Anticommutation bounds for Ising bonds with mixed axes in a field on a 10-site fragment of the honeycomb lattice

With Pauli matrices X, Y, Z on 10 sites, H is the sum of
−3XᵢXⱼ on i–j = 3–6, 4–5, 6–9, 8–9, 8–10
−3ZᵢZⱼ on i–j = 1–4, 2–3, 2–5, 4–7, 5–8
−2Zᵢ on every site
Bound its lowest eigenvalue E₀.

Bounds, including those on the stars' eigenvalues, are rounded outwards (lower ones down, upper ones up). Percentages come from the printed bounds.

The 20 terms alone give E₀ ≥ −10×3 − 10×2 = −50. If strings P anticommute in pairs, (Σ cP)² = Σ c². Split H into such groups, and add up their minima:
  −3X₃X₆ − 3Z₂Z₃ ≥ −√18
  −3X₄X₅ − 3Z₁Z₄ ≥ −√18
  −3X₆X₉ − 2Z₆ ≥ −√13
  −3X₈X₉ − 3Z₅Z₈ ≥ −√18
  −3X₈X₁₀ − 2Z₁₀ ≥ −√13
  the 10 terms left, one by one, ≥ −22
So E₀ ≥ −3×√18 − 2×√13 − 2×3 − 8×2 ≥ −41.940.

Halving some terms between two groups does better:
  −1.5X₃X₆ − 3Z₂Z₃ ≥ −√11.25
  −1.5X₃X₆ − 2Z₃ ≥ −2.5
  −1.5X₄X₅ − 3Z₁Z₄ ≥ −√11.25
  −1.5X₄X₅ − 3Z₂Z₅ ≥ −√11.25
  −1.5X₆X₉ − 2Z₆ ≥ −2.5
  −1.5X₆X₉ − 2Z₉ ≥ −2.5
  −3X₈X₉ − 3Z₅Z₈ ≥ −√18
  −1.5X₈X₁₀ − 2Z₈ ≥ −2.5
  −1.5X₈X₁₀ − 2Z₁₀ ≥ −2.5
  the 6 terms left, one by one, ≥ −13
So E₀ ≥ −3×√11.25 − 5×2.5 − √18 − 3 − 5×2 ≥ −39.805.

Or split H into stars, each with the field on a site and half of each of its bonds. Their lowest eigenvalues are at least −3.5 for {1,7}, −5 for {2}, −3.808 for {3}, −5.221 for {4,5}, −3.606 for {6,9}, −4.61 for {8} and −2.5 for {10}, so E₀ ≥ −40.572.

From above, take a stabilizer state with Z₁ = Z₂ = Z₃ = Z₄ = Z₅ = Z₆ = Z₇ = Z₈ = Z₉ = Z₁₀ = +1. Then Z₁Z₄ = Z₁·Z₄ = +1, Z₂Z₃ = Z₂·Z₃ = +1, Z₂Z₅ = Z₂·Z₅ = +1, Z₄Z₇ = Z₄·Z₇ = +1 and Z₅Z₈ = Z₅·Z₈ = +1. The other 5 terms average 0, as each anticommutes with one of these (X₃X₆ with Z₃, X₄X₅ with Z₄, X₆X₉ with Z₆, X₈X₉ with Z₈, X₈X₁₀ with Z₈). So E₀ ≤ −5×3 − 10×2 = −35.

Diagonalization certifies −38.40491 ≤ E₀ ≤ −38.40490. Relative to that upper bound, the groups are 3.6% off, the stars 5.6% and the stabilizer state 8.9%. A moment bound minimizes ⟨H⟩ requiring only ⟨O†O⟩ ≥ 0, for O in the span of 1 and:
  the 30 single Paulis (68 moments after symmetry): E₀ ≥ −40.004, 4.2% off
  the 20 terms, knowing only which anticommute (Lovász): E₀ ≥ −39.386, 2.6% off
  the terms, with their true products (141 moments): E₀ ≥ −39.361, 2.5% off
  + all strings on a site or bond (418 moments, 0.1 s): E₀ ≥ −38.4059, 0.0026% off
  + products of touching terms (554 moments, 0.2 s): E₀ ≥ −38.4054, 0.0013% off
  + products of any two terms (1887 moments, 5 s): E₀ ≥ −38.4050, <0.001% off

Uncertified means of each type of term:
term | Lovász | last relaxation | a ground state
XX | 0.528 | 0.459 | 0.459
ZZ | 0.911 | 0.924 | 0.924
Z | 0.890 | 0.883 | 0.883